The best shape of cluster for the infinite-U Hubbard model on the body-centred cubic lattice at n = 1/3

Spin-½ electrons move on an infinite three-dimensional lattice, and the operators c are projected so that no site is doubly occupied. The bond vectors, in the lattice basis, are (1,0,0), (0,1,0), (0,0,1), (1,1,1). Each site has eight bonds.

  H = −Σ_bonds t T_ij,

with T_ij = Σ_σ (c†_iσ c_jσ + h.c.) and n_i = n_i↑ + n_i↓. Here t = 1. There are n = 1/3 electrons per site, and e is the ground-state energy per site.

Which of these clusters of seven sites gives the highest lower bound on e? Sites are named by position, so 100 is the site at (1,0,0).
  (a) 000 001 002 012 102 111 222
  (b) 010 011 101 111 112 211 222
  (c) 000 011 101 111 121 211 222
  (d) 000 001 010 011 101 110 112
  (e) 000 001 010 011 100 111 222
  (f) 000 001 010 101 110 111 211
  (g) 000 001 010 011 100 101 110
  (h) 000 001 010 011 100 101 111
  (i) 000 001 010 011 101 111 112

Bounds are rounded outwards (lower ones down, upper ones up). Gaps come from the printed numbers.

Averaging a ground state over the lattice's symmetries keeps its energy and gives equivalent terms equal means. So if a cluster operator h has the same total coefficient, for each type of term, as one cell of H − μ Σ n_i, then e − (1/3)μ = ⟨h⟩, which is at least the lowest level λ of h over all sectors of particle number and Sᶻ. Each bound has its own best μ, and a cluster's means refer to a mixture of the lowest states of h with the right density. A cell has four bonds, so with the sites numbered as listed, equal weights are:
cluster | bonds | shape | weight of a bond | of a site
(a) | 12 16 23 34 35 67 | tree | 2/3 | 1/7
(b) | 12 24 34 45 46 47 | tree | 2/3 | 1/7
(c) | 14 24 34 45 46 47 | star | 2/3 | 1/7
(d) | 12 13 24 25 27 34 36 | 4-ring, three dangling sites | 4/7 | 1/7
(e) | 12 13 15 16 24 34 46 67 | three 4-rings, two dangling sites | 1/2 | 1/7
(f) | 12 13 16 24 35 46 56 67 | two 4-rings, one dangling site | 1/2 | 1/7
(g) | 12 13 15 24 26 34 37 56 57 | three 4-rings | 4/9 | 1/7
(h) | 12 13 15 17 24 26 34 47 56 67 | seven 4-rings | 2/5 | 1/7
(i) | 12 13 16 24 25 27 34 46 56 67 | eight 4-rings | 2/5 | 1/7

Upper bounds come from trial states. Uncorrelated sites, filled at random, have energy 0. A Fermi sea with one fixed spin direction on each site (a net spin of 0.17 per site) gives e ≤ −0.9830. Separate rods holding 7/12 of the bonds, in matrix-product states of bond dimension 50, give e ≤ −0.8978. A gap is the distance from a lower bound to −0.9830, relative to the energy 0.9830 gained over the uncorrelated sites.

Each bound is at its best μ. N lists the particle numbers in one optimal mixture, with uncertified probabilities.
cluster | equal weights | optimized weights | gap | N | seconds
(a) | −2.3599 | −2.2186 | 126% | 2 (0.67), 3 (0.33) | 0.2
(b) | −2.2582 | −2.0609 | 110% | 2 (0.67), 3 (0.33) | 0.2
(c) | −2.0722 | −1.9537 | 99% | 2 (0.67), 3 (0.33) | 0.2
(d) | −2.2359 | −2.1091 | 115% | 2 (0.67), 3 (0.33) | 0.2
(e) | −2.1761 | −2.0673 | 110% | 2 (0.67), 3 (0.33) | 0.3
(f) | −2.1447 | −2.0485 | 108% | 2 (0.67), 3 (0.33) | 0.2
(g) | −2.0513 | −2.0395 | 107% | 2 (0.67), 3 (0.33) | 0.1
(h) | −2.0356 | −2.0061 | 104% | 2 (0.67), 3 (0.33) | 0.2
(i) | −2.0491 | −2.0209 | 106% | 2 (0.67), 3 (0.33) | 0.2

Cluster (c) is best after optimization, while with equal weights (h) is best. More bonds do not settle it: (h) has 10, against 6 in (c). Reweighting helps (b) most, by 0.1973.

The weights of (a), at μ = −3.59, round to
  h = −0.84 T_12 − 0.44 T_16 − 1.21 T_23 − 1.29(T_34 + T_35)/2 − 0.22 T_67 + 0.63 n_1 + 0.98 n_2 + 1.26 n_3 + 0.36(n_4 + n_5)/2 + 0.29 n_6 + 0.07 n_7.
With 0, 1, 2, … electrons the lowest levels are about 0.00, −0.80, −1.022, −1.021, −0.81, −0.31, 0.91, 3.59. The proved minimum gives e ≥ −1.0223 − 3.59 × 1/3 ≥ −2.2190. A separate certificate, not shown, has less rounded coefficients, and its own minimum over all particle numbers gives −2.2186.

The weights of (h), at μ = −0.9, round to
  h = −(T_12 + T_17)/2 − 1.23(T_13 + T_15)/2 − 1.37(T_24 + T_26 + T_47 + T_67)/4 − 0.4(T_34 + T_56)/2 + 0.65 n_1 + 0.13(n_2 + n_7)/2 + 0.06(n_3 + n_5)/2 + 0.06(n_4 + n_6)/2.
The levels are about 0.00, −1.05, −1.706, −1.706, −1.669, −1.29, −0.70, 0.90. The proved minimum gives e ≥ −1.7065 − 0.9 × 1/3 = −2.0065. A separate certificate with less rounded coefficients gives −2.0061.

For (c), at μ = −0.75, h is the sum over rows of the coefficient times the average of the operators.
operators | equal share | mean at equal shares (uncertified) | optimized coefficient, rounded
n_i, total 0.75:
  n_1, n_2, n_3, n_5, n_6, n_7 | 6/7 | 0.31 | −0.61
  n_4 | 1/7 | 0.50 | 1.36
The terms that leave no choice add −4(T_14 + T_24 + T_34 + T_45 + T_46 + T_47)/6.
The levels are about 0.00, −1.16, −1.704, −1.704, −1.698, −1.687, −1.668, 0.75. The proved minimum gives e ≥ −1.7038 − 0.75 × 1/3 = −1.9538. A separate certificate with less rounded coefficients gives −1.9537. Equal weights let ⟨n_4⟩ exceed ⟨n_1⟩ by 0.19, and the optimum brings both to about 0.33.

Two shapes can share H, each adding its own λ. Pairing (c) with (a), (b), (d), (e), (f), (g), (h) or (i) gains nothing at this precision.

Result: −1.9537 ≤ e ≤ −0.9830, a gap of 99%. The lower bound comes from the separate certificate for cluster (c).